Ising model on the triangular lattice, with J₁, J₂, J₃, J₄, J₅ and J₆

The infinite triangular lattice consists of the integer points (x, y), with metric R² = x² + xy + y². Each site has a spin σ = ±1, and H = Σ J σᵢσⱼ, counting each pair once, with couplings labelled by symmetry class.

class | R² | example | pairs per site
1 | 1 | (0,0) to (1,0) | 3
2 | 3 | (0,0) to (1,1) | 3
3 | 4 | (0,0) to (2,0) | 3
4 | 7 | (0,0) to (2,1) | 6
5 | 9 | (0,0) to (3,0) | 3
6 | 12 | (0,0) to (2,2) | 3

Bound the ground-state energy per site, E₀, for (J₁, J₂, J₃, J₄, J₅, J₆) = (−5, 1, 1, 1, 1, 1), (6, −3, −1, 1, 1, 1), (−10, 6, 5, −2, −2, −1) and (4, 1, 1, 1, −1, 1).

With spatial averages C = ⟨σᵢσⱼ⟩, the energy per site is E = 3J₁C₁ + 3J₂C₂ + 3J₃C₃ + 6J₄C₄ + 3J₅C₅ + 3J₆C₆. An inequality that holds in every state of a small cluster can be averaged over all the cluster's symmetry images. That makes it a linear constraint on these moments in any configuration, periodic or not. Below, a, b, c, … are the values on a cluster's sites, in order, and brackets give the classes of their pairs. Each step adds a constraint that the last optimum violates, and minimizes E again. The steps were picked from a wider search, with the final certificate known.

For (−5, 1, 1, 1, 1, 1), E = −15C₁ + 3C₂ + 3C₃ + 6C₄ + 3C₅ + 3C₆. Term by term, E ≥ −33 at the moments (C₁, C₂, C₃, C₄, C₅, C₆) = (1, −1, −1, −1, −1, −1).
On the straight row a (0,0), b (1,0), c (2,0) [ab, bc in class 1; ac in 3], ⟨(a−b+c)²⟩ = 3 − 4C₁ + 2C₃ ≥ 1, as the sum is odd, so L₁ = 1 − 2C₁ + C₃ ≥ 0. It was −2 at the last optimum; now linear programming gives E ≥ −27 at (1, −1, 1, −1, −1, −1).
On the triangle a (0,0), b (1,0), c (1,1) [ab, bc in 1; ac in 2], (a−b+c)² ≥ 1 gives L₂ = 1 − 2C₁ + C₂ ≥ 0. It was −2; now E ≥ −21 at (1, 1, 1, −1, −1, −1).
On (3,0), (0,1), (1,3) [all pairs in class 4], (a+b+c)² ≥ 1 gives L₃ = 1 + 3C₄ ≥ 0. It was −2; now E ≥ −17 at (1, 1, 1, −1/3, −1, −1).
On (2,−2), (−2,0), (0,2) [all pairs in class 6], (a+b+c)² ≥ 1 gives L₄ = 1 + 3C₆ ≥ 0. It was −2; now E ≥ −15 at (1, 1, 1, −1/3, −1, −1/3).
On (0,0), (3,0), (0,3) [all pairs in class 5], (a+b+c)² ≥ 1 gives L₅ = 1 + 3C₅ ≥ 0. It was −2; now E ≥ −13 at (1, 1, 1, −1/3, −1/3, −1/3).
On (0,0), (0,1), (2,1) [ab in 1; bc in 3; ac in 4], (a−b+c)² ≥ 1 gives L₆ = 1 − C₁ − C₃ + C₄ ≥ 0. It was −4/3; now E ≥ −35/3 at (5/9, 1/9, 1/9, −1/3, −1/3, −1/3).
The certificate is E + 35/3 = 4L₁ + 3L₂ + (5/3)L₃ + L₄ + L₅ + L₆, in which no term is negative. From above, a search of periodic cells suggests σ = −1 only where y ≡ 0, 1, 2 mod 6 (6-site cell). Per cell 4 of 18, 8 of 18, 8 of 18, 24 of 36, 12 of 18 and 12 of 18 pairs are antiparallel, which matches the optimum, so E₀ = −35/3.
Relative to the ordering energy (a uniformly random configuration’s energy minus this one’s), 35/3, the gap went 183%, 131%, 80%, 46%, 29%, 11%, 0, and dropping one constraint reopens it to 63% (L₁), 29% (L₂), 29% (L₃), 17% (L₄), 17% (L₅) or 11% (L₆). For general couplings the multipliers are J₃ − J₁ − 2J₂ on L₁, 3J₂ on L₂, (J₁ + 2J₂ + 2J₃ + 6J₄)/3 on L₃, J₆ on L₄, J₅ on L₅ and −J₁ − 2J₂ − 2J₃ on L₆. Varying J₂ alone, the proof holds for 0 ≤ J₂ ≤ 3/2.

For (6, −3, −1, 1, 1, 1), E = 18C₁ − 9C₂ − 3C₃ + 6C₄ + 3C₅ + 3C₆. With L₁ to L₆, E ≥ −34 at (−1, 1, 1, −1/3, −1/3, −1/3).
On (0,0), (1,0), (0,1) [all pairs in class 1], (a+b+c)² ≥ 1 gives L₇ = 1 + 3C₁ ≥ 0. It was −2; now E ≥ −22 at (−1/3, 1, 1, −1/3, −1/3, −1/3).
On (0,0), (1,1), (2,2) [ab, bc in 2; ac in 6], (a−b+c)² ≥ 1 gives L₈ = 1 − 2C₂ + C₆ ≥ 0. It was −4/3; now E ≥ −18 at (−1/3, 1, 1, −1/3, −1/3, 1).
On (0,0), (2,0), (0,1) [ac in 1; bc in 2; ab in 3], (a−b+c)² ≥ 1 gives L₉ = 1 + C₁ − C₂ − C₃ ≥ 0. It was −4/3; now E ≥ −14 at (−1/3, 1, −1/3, −1/3, −1/3, 1).
On (0,0), (3,0), (1,1) [ac, bc in 2; ab in 5], (a+b−c)² ≥ 1 gives L₁₀ = 1 − 2C₂ + C₅ ≥ 0. It was −4/3, but (−1/3, 1/3, 1/3, −1/3, −1/3, −1/3) still reaches −14.
On a (0,0), b (2,0), c (0,1), d (1,1), e (2,2) [ac, bd, cd in 1; ad, bc, de in 2; ab, be in 3; ce in 4; ae in 6], ⟨(a−b+c−d+e)²⟩ = 5 + 2C₁ − 6C₂ − 4C₃ + 2C₄ + 2C₆ ≥ 1, so L₁₁ = 2 + C₁ − 3C₂ − 2C₃ + C₄ + C₆ ≥ 0. It was −2/3; now E ≥ −13 at (−1/3, 1/3, 0, −1/3, −1/3, −1/3).
On a (0,−1), b (−1,0), c (2,0), d (1,1), e (0,2) [ab, cd, de in 1; ce in 3; ac, ad, bd, be in 4; ae, bc in 5], ⟨(a+b+c+d+e)²⟩ = 5 + 6C₁ + 2C₃ + 8C₄ + 4C₅ ≥ 1, so L₁₂ = 2 + 3C₁ + C₃ + 4C₄ + 2C₅ ≥ 0. It was −1; now E ≥ −12 at (−1/3, 1/3, 1/9, −1/9, −1/3, −1/3).
The certificate is E + 12 = (1/6)L₅ + (13/3)L₇ + L₈ + (1/2)L₁₀ + 2L₁₁ + L₁₂. Take σ = −1 only where x − y ≡ 0, 1, 3, 5, 8, 10 mod 12 (12-site cell). Per cell 24 of 36, 12 of 36, 16 of 36, 40 of 72, 24 of 36 and 24 of 36 pairs are antiparallel, which matches the optimum, so E₀ = −12.
Relative to the ordering energy, 12, the gap went 183%, 83%, 50%, 17%, 17%, 8.3%, 0, and dropping one constraint reopens it to 58% (L₇), 3.3% (L₈), 3.3% (L₁₀), 8.3% (L₁₁) or 8.3% (L₁₂). Dropping just L₅ costs nothing. For general couplings the multipliers are (9J₂ − 8J₃ − 14J₄ + 18J₅ + 18J₆)/18 on L₅, (9J₁ + J₃ − 14J₄)/9 on L₇, (4J₃ − 2J₄ + 9J₆)/3 on L₈, (4J₃ − 9J₂ − 2J₄ − 18J₆)/6 on L₁₀, (2J₄ − 4J₃)/3 on L₁₁ and (J₃ + 4J₄)/3 on L₁₂. Varying J₆ alone, the proof holds for 5/6 ≤ J₆ ≤ 7/6.

For (−10, 6, 5, −2, −2, −1), E = −30C₁ + 18C₂ + 15C₃ − 12C₄ − 6C₅ − 3C₆. With L₁ to L₁₂, E ≥ −54 at (0, −1, −1, 1, 1, 1).
On (1,0), (3,1), (0,2) [ac in 2; ab, bc in 4], (a−b+c)² ≥ 1 gives L₁₃ = 1 + C₂ − 2C₄ ≥ 0. It was −2; now E ≥ −42 at (0, −1, −1, 0, 1, 1).
On (−2,0), (1,0), (0,2) [bc in 2; ab in 5; ac in 6], (b+c−a)² ≥ 1 gives L₁₄ = 1 + C₂ − C₅ − C₆ ≥ 0. It was −2; now E ≥ −34 at (0, −1, −1, 0, 1/3, −1/3).
On (0,0), (2,0), (0,2) [all pairs in class 3], (a+b+c)² ≥ 1 gives L₁₅ = 1 + 3C₃ ≥ 0. It was −2; now E ≥ −30 at (1/3, −1/3, −1/3, 1/3, 1, −1/3).
On (0,0), (3,0), (0,2) [ac in 3; bc in 4; ab in 5], (a−b+c)² ≥ 1 gives L₁₆ = 1 + C₃ − C₄ − C₅ ≥ 0. It was −2/3; now E ≥ −28 at (1/3, −1/3, −1/3, 1/3, 1/3, 1/3).
On a (0,−1), b (0,0), c (1,0), d (2,0), e (−1,1) [ab, bc, be, cd in 1; ac, ae, ce in 2; bd in 3; ad, de in 4], ⟨(a−b+c−d+e)²⟩ = 5 − 8C₁ + 6C₂ + 2C₃ − 4C₄ ≥ 1, so L₁₇ = 2 − 4C₁ + 3C₂ + C₃ − 2C₄ ≥ 0. It was −4/3; now E ≥ −22 at (1/3, −1/3, −1/3, −1/3, 1, −1/3).
On a (0,0), b (3,0), c (0,1), d (−1,2), e (2,2) [ac, cd in 1; ad, be in 2; bc, ce in 4; ab, de in 5; ae, bd in 6], ⟨(b+c+e−a−d)²⟩ = 5 − 4C₁ + 4C₂ + 4C₄ − 4C₅ − 4C₆ ≥ 1, so L₁₈ = 1 − C₁ + C₂ + C₄ − C₅ − C₆ ≥ 0. It was −2/3; now E ≥ −64/3 at (1/3, 1/9, −1/3, 1/3, 1/3, 7/9).
On a (0,−1), b (−1,0), c (0,0), d (1,0), e (2,0), f (0,1), g (1,1), k (0,2) [ab, ac, bc, cd, cf, de, df, dg, eg, fg, fk, gk in 1; ad, bf, cg, dk, ef in 2; af, bd, ce, ck, ek in 3; ae, ag, bg, bk in 4; ak, be in 5], ⟨(2c+e+g+k−a−b−d−f)²⟩ = 11 − 16C₁ + 4C₂ + 14C₃ − 8C₄ − 4C₅ ≥ 1, so L₁₉ = 5 − 8C₁ + 2C₂ + 7C₃ − 4C₄ − 2C₅ ≥ 0. It was −16/9; now E ≥ −56/3 at (2/9, −1/9, −1/3, 2/9, −1/9, 1).
The certificate is E + 56/3 = L₁₄ + (1/6)L₁₅ + 4L₁₇ + 2L₁₈ + (3/2)L₁₉. Take σ = −1 only at (0,0), (0,1), (1,2), (1,3), with periods (2,2), (−2,4) (12-site 2√3×2√3 cell). Per cell 14 of 36, 20 of 36, 24 of 36, 28 of 72, 20 of 36 and 0 of 36 pairs are antiparallel, which matches the optimum, so E₀ = −56/3.
Relative to the ordering energy, 56/3, the gap went 189%, 125%, 82%, 61%, 50%, 18%, 14%, 0, and dropping one constraint reopens it to 1.8% (L₁₄), 1.3% (L₁₅), 29% (L₁₇), 7.1% (L₁₈) or 14% (L₁₉). The simpler choice of σ = +1 everywhere has moments (1, 1, 1, 1, 1, 1), so the certificate's nonzero term is L₁₅ = 4, and it lies (1/6)·4 = 2/3 above the lower bound.

For (4, 1, 1, 1, −1, 1), E = 12C₁ + 3C₂ + 3C₃ + 6C₄ − 3C₅ + 3C₆. With L₁ to L₁₉, E ≥ −12 at (−1/3, −1, −1/3, −1/3, 1/3, −1/3).
On (2,0), (0,1), (1,2) [all pairs in class 2], (a+b+c)² ≥ 1 gives L₂₀ = 1 + 3C₂ ≥ 0. It was −2, but (−1/3, −1/3, −1/3, −1/3, 1, −1/3) still reaches −12.
On a (2,−1), b (0,0), c (1,0), d (2,0), e (−1,1), f (0,1), g (1,1), k (0,2), l (1,2) [ac, ad, bc, be, bf, cd, cf, cg, dg, ef, fg, fk, gk, gl, kl in 1; ab, ag, bg, ce, ck, df, dl, ek, fl in 2; af, bd, bk, cl, dk, eg in 3; ae, ak, al, bl, de, el in 4], ⟨(a+b+c+d+e+f+g+k+l)²⟩ = 9 + 30C₁ + 18C₂ + 12C₃ + 12C₄ ≥ 1, so L₂₁ = 4 + 15C₁ + 9C₂ + 6C₃ + 6C₄ ≥ 0. It was −8; now E ≥ −9 at (−1/3, 1/3, 0, −1/3, 1, −1/3).
On a (1,−2), b (0,0), c (3,0), d (1,1), e (−1,2) [ab, bd, be, cd, de in 2; ad, bc in 5; ac, ae, ce in 6], ⟨(a−b+c−d+e)²⟩ = 5 − 6C₂ − 4C₅ + 6C₆ ≥ 1, so L₂₂ = 2 − 3C₂ − 2C₅ + 3C₆ ≥ 0. It was −2; now E ≥ −8 at (−1/3, −1/3, 1, −1/3, 1, −1/3).
On the sites of L₁₆, (b+c−a)² ≥ 1 gives L₂₃ = 1 − C₃ + C₄ − C₅ ≥ 0. It was −4/3; now E ≥ −20/3 at (−1/3, 1/9, 1/3, −1/3, 1/3, −1/3).
The certificate is E + 20/3 = (1/3)L₃ + (2/3)L₇ + (2/3)L₂₁ + L₂₂ + L₂₃. Take σ = +1 only at (0,0), (2,0), (1,1), (2,2), with periods (3,0), (0,3) (9-site 3×3 cell). Per cell 18 of 27, 6 of 27, 18 of 27, 36 of 54, 0 of 27 and 6 of 27 pairs are antiparallel, and the moments are (−1/3, 5/9, −1/3, −1/3, 1, 5/9), so E₀ = −20/3.
Relative to the ordering energy, 20/3, the gap went 80%, 80%, 35%, 20%, 0, and dropping one constraint reopens it to 3.3% (L₃), 5.0% (L₇), 80% (L₂₁), 28% (L₂₂) or 20% (L₂₃). The simpler choice of σ = −1 only where x − y ≡ 0, 1, 3, 6 mod 8 (8-site cell) has moments (−1/3, 2/3, −1/3, −1/3, 1/3, 1/3), so the certificate's nonzero terms are L₂₁ = 1, L₂₂ = 1/3 and L₂₃ = 2/3, and it lies (2/3)·1 + 1/3 + 2/3 = 5/3 above the lower bound.

The searches whose results were kept took 0.1 s, with candidate clusters and inequalities already listed.